Rotating before bounding: a compass model in a field on an open chain of five sites

Each site has a spin ½ with Pauli matrices X, Y, Z, and a string is a product of these. Enclose the lowest eigenvalue E₀ of
  (a) H = −4X₁X₂ − Z₂Z₃ − X₃X₄ − 4Z₄Z₅ − 2Y₁ − 2Y₂ − Y₃ − 2Y₄ − 2Y₅
  (b) H = −X₁X₂ − Z₂Z₃ − X₃X₄ − Z₄Z₅ − X₁ − X₂ − X₃ − X₄ − X₅

Bounds, including intermediate ones, are rounded outwards (lower ones down, upper ones up). Percentages come from the rounded numbers as printed.

(a) A sum Σ aP of mutually anticommuting strings squares to Σ a², so it is at least −√(Σ a²). Splitting the terms into such groups,
  −4X₁X₂ − 2Y₂ − Z₂Z₃ ≥ −√(16 + 4 + 1) = −√21
  −X₃X₄ − 2Y₄ − 4Z₄Z₅ ≥ −√(1 + 4 + 16) = −√21
  −2Y₁ − Y₃ − 2Y₅ ≥ −5 (term by term)
and E₀ ≥ −5 − 2√21 ≥ −14.1652.

A unitary U = exp(iθG/2) keeps the spectrum but changes this bound, so G and θ can be chosen to improve it. A string P that anticommutes with G becomes U†PU = cP + i·sPG, where c = cos θ and s = sin θ. G = Z₁X₂ with c = 0.96, s = −0.28 sends
  −4X₁X₂ → −3.84X₁X₂ + 1.12Y₁, −Z₂Z₃ → −0.96Z₂Z₃ − 0.28Z₁Y₂Z₃, −2Y₁ → −1.92Y₁ − 0.56X₁X₂, −2Y₂ → −1.92Y₂ + 0.56Z₁Z₂
and gives H′ = −4.4X₁X₂ − 0.8Y₁ − 0.96Z₂Z₃ − 0.28Z₁Y₂Z₃ − X₃X₄ − 4Z₄Z₅ − 1.92Y₂ + 0.56Z₁Z₂ − Y₃ − 2Y₄ − 2Y₅.
G = Z₄X₅ with c = 0.96, s = 0.28 sends
  −X₃X₄ → −0.96X₃X₄ − 0.28X₃Y₄X₅, −4Z₄Z₅ → −3.84Z₄Z₅ + 1.12Y₅, −2Y₄ → −1.92Y₄ + 0.56X₄X₅, −2Y₅ → −1.92Y₅ − 0.56Z₄Z₅
and gives H″ = −4.4X₁X₂ − 0.8Y₁ − 0.96Z₂Z₃ − 0.28Z₁Y₂Z₃ − 0.96X₃X₄ − 0.28X₃Y₄X₅ − 4.4Z₄Z₅ − 0.8Y₅ − 1.92Y₂ + 0.56Z₁Z₂ − Y₃ − 1.92Y₄ + 0.56X₄X₅.

Grouping again,
  −0.8Y₁ + 0.56Z₁Z₂ ≥ −0.977
  −4.4X₁X₂ − 1.92Y₂ − 0.96Z₂Z₃ ≥ −4.896
  −0.28Z₁Y₂Z₃ − Y₃ − 0.28X₃Y₄X₅ ≥ −1.076
  −0.96X₃X₄ − 1.92Y₄ − 4.4Z₄Z₅ ≥ −4.896
  0.56X₄X₅ − 0.8Y₅ ≥ −0.977
so E₀ ≥ −12.822.

For an upper bound, use the original H and take these blocks side by side (unnormalized, with Z = 1 on ↑):
  −3i|↑↑↑⟩ + 2|↑↑↓⟩ + 5|↑↓↑⟩ + 6i|↑↓↓⟩ + 6|↓↑↑⟩ + 5i|↓↑↓⟩ + 2i|↓↓↑⟩ − 3|↓↓↓⟩ on sites 1, 2 and 3, with ⟨Y₁⟩ = 28/37, ⟨Y₂⟩ = 27/37, ⟨X₃⟩ = 0, ⟨Y₃⟩ = 36/37, ⟨X₁X₂⟩ = 24/37, ⟨Z₂Z₃⟩ = 8/37
  5|↑↑⟩ + 2i|↑↓⟩ + 2i|↓↑⟩ − 5|↓↓⟩ on sites 4 and 5, with ⟨X₄⟩ = 0, ⟨Y₄⟩ = ⟨Y₅⟩ = 20/29, ⟨Z₄Z₅⟩ = 21/29
A term's mean is the product of its parts' means in the blocks. This gives ⟨H⟩ = −4·(24/37) − 8/37 − 4·(21/29) − 2·(28/37) − 2·(27/37) − 36/37 − 2·(20/29) − 2·(20/29) ≤ −12.4119.

Hence −12.822 ≤ E₀ ≤ −12.4119, a gap of 3.3% of the trial energy's depth below the spectrum's mean (at 0). Numerically (uncertified) E₀ ≈ −12.5343, so the lower bound has 70% of the slack.

(b) Grouping the terms,
  −Z₂Z₃ − X₃X₄ ≥ −√(1 + 1) = −√2
  −X₅ − Z₄Z₅ ≥ −√(1 + 1) = −√2
  −X₁ − X₂ − X₁X₂ − X₃ − X₄ ≥ −5 (term by term)
and E₀ ≥ −5 − 2√2 ≥ −7.8285.

G = X₃Y₄Z₅ with c = 0.6, s = 0.8 sends
  −Z₂Z₃ → −0.6Z₂Z₃ + 0.8Z₂Y₃Y₄Z₅, −X₃X₄ → −0.6X₃X₄ + 0.8Z₄Z₅, −Z₄Z₅ → −0.6Z₄Z₅ − 0.8X₃X₄, −X₄ → −0.6X₄ + 0.8X₃Z₄Z₅, −X₅ → −0.6X₅ − 0.8X₃Y₄Y₅
and gives H′ = −X₁X₂ − 0.6Z₂Z₃ + 0.8Z₂Y₃Y₄Z₅ − 1.4X₃X₄ + 0.2Z₄Z₅ − X₁ − X₂ − X₃ − 0.6X₄ + 0.8X₃Z₄Z₅ − 0.6X₅ − 0.8X₃Y₄Y₅.
G = Z₂Y₃Z₄Z₅ with c = 0.6, s = 0.8 sends
  −X₁X₂ → −0.6X₁X₂ − 0.8X₁Y₂Y₃Z₄Z₅, −0.6Z₂Z₃ → −0.36Z₂Z₃ − 0.48X₃Z₄Z₅, 0.8Z₂Y₃Y₄Z₅ → 0.48Z₂Y₃Y₄Z₅ − 0.64X₄, −X₂ → −0.6X₂ − 0.8Y₂Y₃Z₄Z₅, −X₃ → −0.6X₃ + 0.8Z₂Z₃Z₄Z₅, −0.6X₄ → −0.36X₄ − 0.48Z₂Y₃Y₄Z₅, 0.8X₃Z₄Z₅ → 0.48X₃Z₄Z₅ − 0.64Z₂Z₃, −0.6X₅ → −0.36X₅ − 0.48Z₂Y₃Z₄Y₅, −0.8X₃Y₄Y₅ → −0.48X₃Y₄Y₅ − 0.64Z₂Z₃X₄X₅
and gives H″ = −0.6X₁X₂ − 0.8X₁Y₂Y₃Z₄Z₅ − Z₂Z₃ − X₄ − 1.4X₃X₄ + 0.2Z₄Z₅ − X₁ − 0.6X₂ − 0.8Y₂Y₃Z₄Z₅ − 0.6X₃ + 0.8Z₂Z₃Z₄Z₅ − 0.36X₅ − 0.48Z₂Y₃Z₄Y₅ − 0.48X₃Y₄Y₅ − 0.64Z₂Z₃X₄X₅.

Grouping again,
  −X₁ ≥ −1
  −0.6X₂ − 0.64Z₂Z₃X₄X₅ − 0.48Z₂Y₃Z₄Y₅ ≥ −1
  −0.6X₁X₂ + 0.8Z₂Z₃Z₄Z₅ ≥ −1
  −0.6X₃ − 0.8Y₂Y₃Z₄Z₅ ≥ −1
  −Z₂Z₃ − 1.4X₃X₄ − 0.48X₃Y₄Y₅ ≥ −1.787
  −X₄ − 0.8X₁Y₂Y₃Z₄Z₅ ≥ −1.281
  −0.36X₅ + 0.2Z₄Z₅ ≥ −0.412
so E₀ ≥ −7.48.

For an upper bound, use the original H and take these blocks side by side:
  4|↑↑↑⟩ + 3|↑↑↓⟩ + 3|↑↓↑⟩ + 4|↑↓↓⟩ + 4|↓↑↑⟩ + 3|↓↑↓⟩ + 3|↓↓↑⟩ + 4|↓↓↓⟩ on sites 1, 2 and 3, with ⟨X₁⟩ = 1, ⟨X₂⟩ = ⟨X₃⟩ = ⟨X₁X₂⟩ = 24/25, ⟨Z₂Z₃⟩ = 7/25
  4|↑↑⟩ + 3|↑↓⟩ + 3|↓↑⟩ + 4|↓↓⟩ on sites 4 and 5, with ⟨X₄⟩ = ⟨X₅⟩ = 24/25, ⟨Z₄Z₅⟩ = 7/25
This gives ⟨H⟩ = −24/25 − 7/25 − (24/25)·(24/25) − 7/25 − 1 − 24/25 − 24/25 − 24/25 − 24/25 = −7.2816.

Hence −7.48 ≤ E₀ ≤ −7.2816, a gap of 2.7% of the trial energy's depth below the spectrum's mean (at 0). Numerically E₀ ≈ −7.2875, so the lower bound has 97% of the slack.